A sum of squares for a p-wave superconductor on a graph of five sites and five bonds

The c are fermion operators, and n = c†c. The number of particles is free. Enclose the lowest eigenvalue E₀ of
  (a) H = −2n₂ + (c₂c₁ + c₃c₂ + c₄c₂ + c₅c₂ + c₅c₄ − c†₁c₂ − c†₂c₃ − c†₂c₄ − c†₂c₅ − c†₄c₅ + h.c.)
  (b) H = (c₂c₁ + c₃c₂ + c₄c₂ + c₅c₂ + 2c₅c₄ − 2c†₁c₂ − 2c†₂c₃ − 3c†₂c₄ − 3c†₂c₅ − 2c†₄c₅ + h.c.)

Bounds are rounded outwards (lower ones down, upper ones up). Unless stated otherwise, percentages come from the rounded numbers as printed.

(a) The aim is to write the energy as a constant plus squares A†A, whose means cannot be negative. H is unchanged by complex conjugation. Average the ground state over the group that this generates, and write ≃ between operators that then have equal means. Then H ≃ −2n₂ + 2c₂c₁ + 2c₃c₂ + 2c₄c₂ + 2c₅c₂ + 2c₅c₄ − 2c†₁c₂ − 2c†₂c₃ − 2c†₂c₄ − 2c†₂c₅ − 2c†₄c₅. Take
  A₁ = 3c₂ − 2c₃ − 3c₅ + 5c†₂ + 2c†₃ + 4c†₄ + 3c†₅
    A₁†A₁ = 54 − 16n₂ − 16n₄ + (16c₃c₂ + 12c₄c₂ + 24c₅c₂ − 8c₄c₃ + 12c₅c₄ − 16c†₂c₃ − 20c†₂c₄ − 24c†₂c₅ − 8c†₃c₄ − 12c†₄c₅ + h.c.) ≃ 54 − 16n₂ − 16n₄ + 32c₃c₂ + 24c₄c₂ + 48c₅c₂ − 16c₄c₃ + 24c₅c₄ − 32c†₂c₃ − 40c†₂c₄ − 48c†₂c₅ − 16c†₃c₄ − 24c†₄c₅
  A₂ = c₂ − 4c₃ − 10c₄ + 4c₅ + 5c†₂ + 4c†₃ − 2c†₄ − 4c†₅
    A₂†A₂ = 61 − 24n₂ + 96n₄ + (24c₃c₂ + 48c₄c₂ − 24c₅c₂ + 48c₄c₃ + 48c₅c₄ − 24c†₂c₃ + 24c†₂c₅ + 48c†₃c₄ − 48c†₄c₅ + h.c.) ≃ 61 − 24n₂ + 96n₄ + 48c₃c₂ + 96c₄c₂ − 48c₅c₂ + 96c₄c₃ + 96c₅c₄ − 48c†₂c₃ + 48c†₂c₅ + 96c†₃c₄ − 96c†₄c₅
  A₃ = 2c₁ − c₂ + 2c†₁ + 3c†₂
    A₃†A₃ = 13 − 8n₂ + (8c₂c₁ − 8c†₁c₂ + h.c.) ≃ 13 − 8n₂ + 16c₂c₁ − 16c†₁c₂
Let W = 6A₁†A₁ + A₂†A₂ + 15A₃†A₃, and compare it with the energy term by term:
operator | coefficient in W | in 120H
c†₁c₂ | 15·(−16) = −240 | −240
c†₂c₃ | 6·(−32) − 48 = −240 | −240
c†₂c₄ | 6·(−40) = −240 | −240
c†₂c₅ | 6·(−48) + 48 = −240 | −240
c†₄c₅ | 6·(−24) − 96 = −240 | −240
c₂c₁ | 15·16 = 240 | 240
c₃c₂ | 6·32 + 48 = 240 | 240
c₄c₂ | 6·24 + 96 = 240 | 240
c₅c₂ | 6·48 − 48 = 240 | 240
c₅c₄ | 6·24 + 96 = 240 | 240
n₂ | 6·(−16) − 24 + 15·(−8) = −240 | −240
c₄c₃ | 6·(−16) + 96 = 0 | 0
c†₃c₄ | 6·(−16) + 96 = 0 | 0
n₄ | 6·(−16) + 96 = 0 | 0
1 | 6·54 + 61 + 15·13 = 580 | 0
So 120H ≃ W − 580. As ⟨W⟩ ≥ 0, E₀ ≥ −29/6 ≥ −4.8334.

For an upper bound, take the state (unnormalized; a ket lists its sites' occupations, and its own creation operators stand in the order of those sites):
  4|10000⟩ + 6|01000⟩ + 3|00010⟩ + 4|00001⟩ − 2|11100⟩ − 4|11010⟩ − 6|11001⟩ − 3|10011⟩ − 2|01110⟩ − 4|01011⟩ − 2|00111⟩ + 3|11111⟩ on sites 1, 2, 3, 4 and 5, with ⟨c†₁c₂⟩ = ⟨c†₂c₄⟩ = ⟨c†₄c₅⟩ = 36/175, ⟨c†₂c₃⟩ = 8/175, ⟨c†₂c₅⟩ = 16/175, ⟨c₂c₁⟩ = ⟨c₅c₄⟩ = −6/25, ⟨c₃c₂⟩ = −23/175, ⟨c₄c₂⟩ = −32/175, ⟨c₅c₂⟩ = −12/175, ⟨n₂⟩ = 121/175
This gives −6·(36/175) − 2·(8/175) − 2·(16/175) = −264/175 from the hopping, 4·(−6/25) + 2·(−23/175) + 2·(−32/175) + 2·(−12/175) = −302/175 from the pairing and −2·(121/175) = −242/175 from the site terms. So ⟨H⟩ = −808/175 ≤ −4.6171.

Hence −4.8334 ≤ E₀ ≤ −4.6171, a gap of 6.7% of the energy that the trial state gains by hopping and pairing (3.234). Numerically (uncertified) E₀ ≈ −4.7979, so the upper bound has 84% of the slack. Of the unrounded lower bound's slack in the ground state, in shares rounded to add up, the squares in turn hold 25%, 33%, 42%.

(b) Average as before. Then H ≃ 2c₂c₁ + 2c₃c₂ + 2c₄c₂ + 2c₅c₂ + 4c₅c₄ − 4c†₁c₂ − 4c†₂c₃ − 6c†₂c₄ − 6c†₂c₅ − 4c†₄c₅. Take
  A₁ = 4c₁ − 4c₂ + 2c₅ + 5c†₁ + 8c†₂ + 3c†₃ + 3c†₄ + 4c†₅
    A₁†A₁ = 123 − 9n₁ − 48n₂ − 9n₃ − 9n₄ − 12n₅ + (52c₂c₁ + 12c₃c₁ + 12c₄c₁ + 6c₅c₁ − 12c₃c₂ − 12c₄c₂ − 32c₅c₂ − 6c₅c₃ − 6c₅c₄ − 56c†₁c₂ − 15c†₁c₃ − 15c†₁c₄ − 12c†₁c₅ − 24c†₂c₃ − 24c†₂c₄ − 40c†₂c₅ − 9c†₃c₄ − 12c†₃c₅ − 12c†₄c₅ + h.c.) ≃ 123 − 9n₁ − 48n₂ − 9n₃ − 9n₄ − 12n₅ + 104c₂c₁ + 24c₃c₁ + 24c₄c₁ + 12c₅c₁ − 24c₃c₂ − 24c₄c₂ − 64c₅c₂ − 12c₅c₃ − 12c₅c₄ − 112c†₁c₂ − 30c†₁c₃ − 30c†₁c₄ − 24c†₁c₅ − 48c†₂c₃ − 48c†₂c₄ − 80c†₂c₅ − 18c†₃c₄ − 24c†₃c₅ − 24c†₄c₅
  A₂ = 3c₁ − 8c₂ + 5c₃ + 5c₄ + 4c₅ − 4c†₂ − 4c†₃ − 4c†₄ − 2c†₅
    A₂†A₂ = 52 + 9n₁ + 48n₂ + 9n₃ + 9n₄ + 12n₅ − (12c₂c₁ + 12c₃c₁ + 12c₄c₁ + 6c₅c₁ − 52c₃c₂ − 52c₄c₂ − 32c₅c₂ − 6c₅c₃ − 6c₅c₄ + 24c†₁c₂ − 15c†₁c₃ − 15c†₁c₄ − 12c†₁c₅ + 56c†₂c₃ + 56c†₂c₄ + 40c†₂c₅ − 9c†₃c₄ − 12c†₃c₅ − 12c†₄c₅ + h.c.) ≃ 52 + 9n₁ + 48n₂ + 9n₃ + 9n₄ + 12n₅ − 24c₂c₁ − 24c₃c₁ − 24c₄c₁ − 12c₅c₁ + 104c₃c₂ + 104c₄c₂ + 64c₅c₂ + 12c₅c₃ + 12c₅c₄ − 48c†₁c₂ + 30c†₁c₃ + 30c†₁c₄ + 24c†₁c₅ − 112c†₂c₃ − 112c†₂c₄ − 80c†₂c₅ + 18c†₃c₄ + 24c†₃c₅ + 24c†₄c₅
  A₃ = c₂ + 2c₄ − 2c₅ + c†₂ + 2c†₄ + 2c†₅
    A₃†A₃ = 9 + (4c₅c₂ + 8c₅c₄ − 4c†₂c₅ − 8c†₄c₅ + h.c.) ≃ 9 + 8c₅c₂ + 16c₅c₄ − 8c†₂c₅ − 16c†₄c₅
Let W = A₁†A₁ + A₂†A₂ + 10A₃†A₃:
operator | in W | in 40H
c†₁c₂ | −112 − 48 = −160 | −160
c†₂c₃ | −48 − 112 = −160 | −160
c†₂c₄ | −48 − 112 = −160 | −240
c†₂c₅ | −80 − 80 + 10·(−8) = −240 | −240
c†₄c₅ | −24 + 24 + 10·(−16) = −160 | −160
c₂c₁ | 104 − 24 = 80 | 80
c₃c₂ | −24 + 104 = 80 | 80
c₄c₂ | −24 + 104 = 80 | 80
c₅c₂ | −64 + 64 + 10·8 = 80 | 80
c₅c₄ | −12 + 12 + 10·16 = 160 | 160
n₁ | −9 + 9 = 0 | 0
c†₁c₅ | −24 + 24 = 0 | 0
c₃c₁ | 24 − 24 = 0 | 0
c₄c₁ | 24 − 24 = 0 | 0
c₅c₁ | 12 − 12 = 0 | 0
n₂ | −48 + 48 = 0 | 0
n₅ | −12 + 12 = 0 | 0
c₅c₃ | −12 + 12 = 0 | 0
c†₁c₃ | −30 + 30 = 0 | 0
c†₁c₄ | −30 + 30 = 0 | 0
n₃ | −9 + 9 = 0 | 0
c†₃c₄ | −18 + 18 = 0 | 0
c†₃c₅ | −24 + 24 = 0 | 0
n₄ | −9 + 9 = 0 | 0
1 | 123 + 52 + 10·9 = 265 | 0
So 40H ≃ W − 265 − 80c†₂c₄. As ⟨W⟩ ≥ 0 and products of n's have means in [0, 1] and the other terms in [−½, ½], E₀ ≥ (−265 − 40)/40 = −61/8 = −7.625.

For an upper bound, take the state:
  4|10000⟩ + 7|01000⟩ + 3|00100⟩ + 4|00010⟩ + 5|00001⟩ − 3|11001⟩ − |10110⟩ − 3|10011⟩ − 2|01110⟩ − 4|01011⟩ − 3|00111⟩ on sites 1, 2, 3, 4 and 5, with ⟨c†₁c₂⟩ = 42/163, ⟨c†₂c₃⟩ = 33/163, ⟨c†₂c₄⟩ = 37/163, ⟨c†₂c₅⟩ = 41/163, ⟨c†₄c₅⟩ = 20/163, ⟨c₂c₁⟩ = −15/163, ⟨c₃c₂⟩ = −8/163, ⟨c₄c₂⟩ = −14/163, ⟨c₅c₂⟩ = 4/163, ⟨c₅c₄⟩ = −49/163
This gives −4·(42/163) − 4·(33/163) − 6·(37/163) − 6·(41/163) − 4·(20/163) = −848/163 from the hopping and 2·(−15/163) + 2·(−8/163) + 2·(−14/163) + 2·(4/163) + 4·(−49/163) = −262/163 from the pairing. So ⟨H⟩ = −1110/163 ≤ −6.8098.

Hence −7.625 ≤ E₀ ≤ −6.8098, a gap of 12% of the energy that the trial state gains by hopping and pairing (6.810). Numerically E₀ ≈ −6.9778, so the lower bound has 79% of the slack. The squares hold 1%, 9%, 11%, and the leftover terms 79%.